Ground-state conditions on ⟨Z⟩ for the mixed-field Ising antiferromagnet on the hyperoctagon lattice, g = 0.8, h = 1.5

Spins 1/2 with Pauli matrices X, Y, Z sit on the infinite hyperoctagon lattice (the cubic three-coordinated net (10,3)-a). Its 3D cell has four sites (A1 to A4), and A3(0,1,0) is A3 shifted by (0,1,0) cells. Each cell's six bonds are equivalent, with J = 1: A1–A2, A1–A3(0,1,0), A1–A4(0,0,−1), A2–A3, A2–A4, A3–A4(1,0,0).
H = Σ J ZᵢZⱼ − h Σ Xᵢ − g Σ Zᵢ counts each bond once, with g = 0.8 and h = 1.5. Bound m, the mean of ⟨Z⟩ over the sites, from both sides, for every periodic state that has the least energy per site, e.

Bounds and ranges are rounded outwards (lower ends down, upper ends up). Widths and percentages come from the printed numbers.

Let z be the mean of ⟨ZZ⟩ over the bonds, x that of ⟨X⟩ over the sites and m that of ⟨Z⟩ over the sites. Then e = 1.5 z − 1.5 x − 0.8 m. A ground state is stationary, ⟨[H, O]⟩ = 0 for any local O. It is also stable, ⟨P†[H, P]⟩ ≥ 0, as no local operator P can lower its energy (Bratteli–Kishimoto–Robinson). Both conditions are linear in the state, so they survive averaging over symmetries.

Call A1 site 0 and its neighbours A2, A3(0,1,0), A4(0,0,−1) sites 1 to 3. Then
  [H, Z₀]/2i = 1.5 Y₀
  [H, Y₀]/2i = 0.8 X₀ − 1.5 Z₀ − X₀Z₁ − X₀Z₂ − X₀Z₃
For P = aZ₀ + ibY₀, stability reads a²(1.5 x) + 2ab(1.5) + b²(0.8 m + 1.5 x − 3z) ≥ 0 for all real a and b. In particular a = ±b gives 3x + 0.8 m − 3z + 3 ≥ 0 and 3x + 0.8 m − 3z − 3 ≥ 0.
Stationarity of Y₀Z₁, with equivalent strings merged, is
  −x + 0.8 ⟨X₀Z₁⟩ + 1.5 ⟨Y₀Y₁⟩ − 1.5 z − 2⟨X₀Z₁Z₂⟩ = 0.

Any state bounds e from above. These repeat a unit along the given cell vectors, perhaps with commuting or disjoint gates on top, so that interval arithmetic can evaluate them on the infinite lattice.
optimized unit | repeated by | e ≤
eight unentangled spins | (1,1,0) (1,0,1) (0,1,1) | −1.8973
eight spins with 12 commuting gates exp(−iθSᶻSᶻ), one a bond, in local axes | (1,1,0) (1,0,1) (0,1,1) | −1.9108
one 16-site cluster | (1,1,2) (1,−1,0) (0,1,−1) | −1.9071
one 16-site cluster joined by two 4-site, two 3-site and one 2-site gate | (1,1,2) (1,−1,0) (0,1,−1) | −1.9124

The matrix ⟨P†Q⟩ over any list of operators is positive semidefinite in every state. A ground state averaged over symmetries keeps its energy, so entries can be equated under translations and 24 point operations, and many vanish or coincide by spin symmetries and time reversal. Optimizing over the remaining entries, or moments, is a semidefinite program, whose dual certificate is verified in interval arithmetic. The list is centred on A1, with 1 included, and reach is the sum of an operator's sites' distances from the centre, in bonds. This positivity uses X, Y, Z to reach 3 (66); H's own bond strings to reach 3 (9); other Pauli strings on bonds to reach 3 (72); products of spins two steps apart to reach 2 (81). Stability uses X, Y, Z to reach 3 (66); bond strings to reach 1 (27). The equations come from those short products O of two listed operators whose commutator needs no new moment. Each row minimizes and maximizes m, and also e where no trial energy is assumed.
row | constraints | moments | equations | m | width, of the possible 2 | e | seconds for m
1 | positivity, and e at most the unentangled state's | 886 | 0 | 0.003 to 0.142 | 7.0% | ≥ −1.9203 | 2
2 | positivity, and e at most the best trial state's | 886 | 0 | 0.028 to 0.109 | 4.1% | ≥ −1.9203 | 2
3 | positivity and stationarity, with no trial state | 886 | 58 | −0.918 to 0.580 | 75% | −1.9199 to 2.5966 | 1
4 | row 3, and stability for P on one site | 886 | 58 | 0.048 to 0.178 | 6.5% | −1.9199 to −1.5990 | 2
5 | row 3, and stability for sums of one-site operators | 991 | 88 | 0.054 to 0.154 | 5.0% | −1.9197 to −1.6937 | 2
6 | row 5, with bond strings in those sums | 1161 | 140 | 0.063 to 0.137 | 3.7% | −1.9197 to −1.7828 | 3
7 | row 6 without stationarity | 1161 | 0 | 0.062 to 0.141 | 4.0% | −1.9202 to −1.7730 | 3
8 | row 6, and e at most the best trial state's | 1161 | 140 | 0.063 to 0.074 | 0.55% | ≥ −1.9197 | 3
9 | row 8 with longer lists | 2917 | 329 | 0.064 to 0.070 | 0.30% | ≥ −1.9162 | 24

Row 9 takes X, Y, Z to reach 4 (138); H's own bond strings to reach 5 (21); three-spin products to reach 2 (81) for positivity and X, Y, Z to reach 4 (138) for stability. The trial energy alone (row 2) leaves a window of 0.081, stability and stationarity alone (row 6) leave 0.074, and together (row 8) they leave 0.011. With no wavefunction at all, the conditions prove e ≤ −1.7828, which is weaker than even the unentangled state.

The rows' certificates aren't printed. Row 9 gives the best lower bound on e, and a trial state the best upper one. So −1.9162 ≤ e ≤ −1.9124, which is 0.0151 to 0.0189 below the unentangled state's −1.8973. Diagonalizing 16 sites with periods (1,2,1) (1,0,1) (1,0,−1) gives an uncertified −1.9144.
The result is 0.064 ≤ m ≤ 0.070, from row 9. The unentangled state has 0.058, which is ruled out, and the best trial state has 0.064. Row 8 also bounds other symmetry-averaged means:
mean | proved range
z | −0.679 to −0.626
x | 0.563 to 0.610
ZZ on A1–A3 (2 steps apart) | 0.594 to 0.663
ZZ on A1–A3(−1,0,0) (3 steps apart) | −0.654 to −0.561
ZZ on A1–A1(0,1,0) (3 steps apart) | −0.654 to −0.560
ZZ on A1–A2(1,0,0) (4 steps apart) | 0.565 to 0.668

At other fields, row 6 needs no trial state to give:
h | m | e | width of e's range, relative to its lower end
0.5 | 0.008 to 0.214 | −1.5450 to −0.8767 | 43%
1 | 0.031 to 0.161 | −1.6824 to −1.3350 | 21%
2 | 0.101 to 0.130 | −2.2673 to −2.2378 | 1.3%
2.5 | 0.120 to 0.125 | −2.7069 to −2.7023 | 0.17%
3.5 | 0.111 to 0.113 | −3.6540 to −3.6535 | 0.014%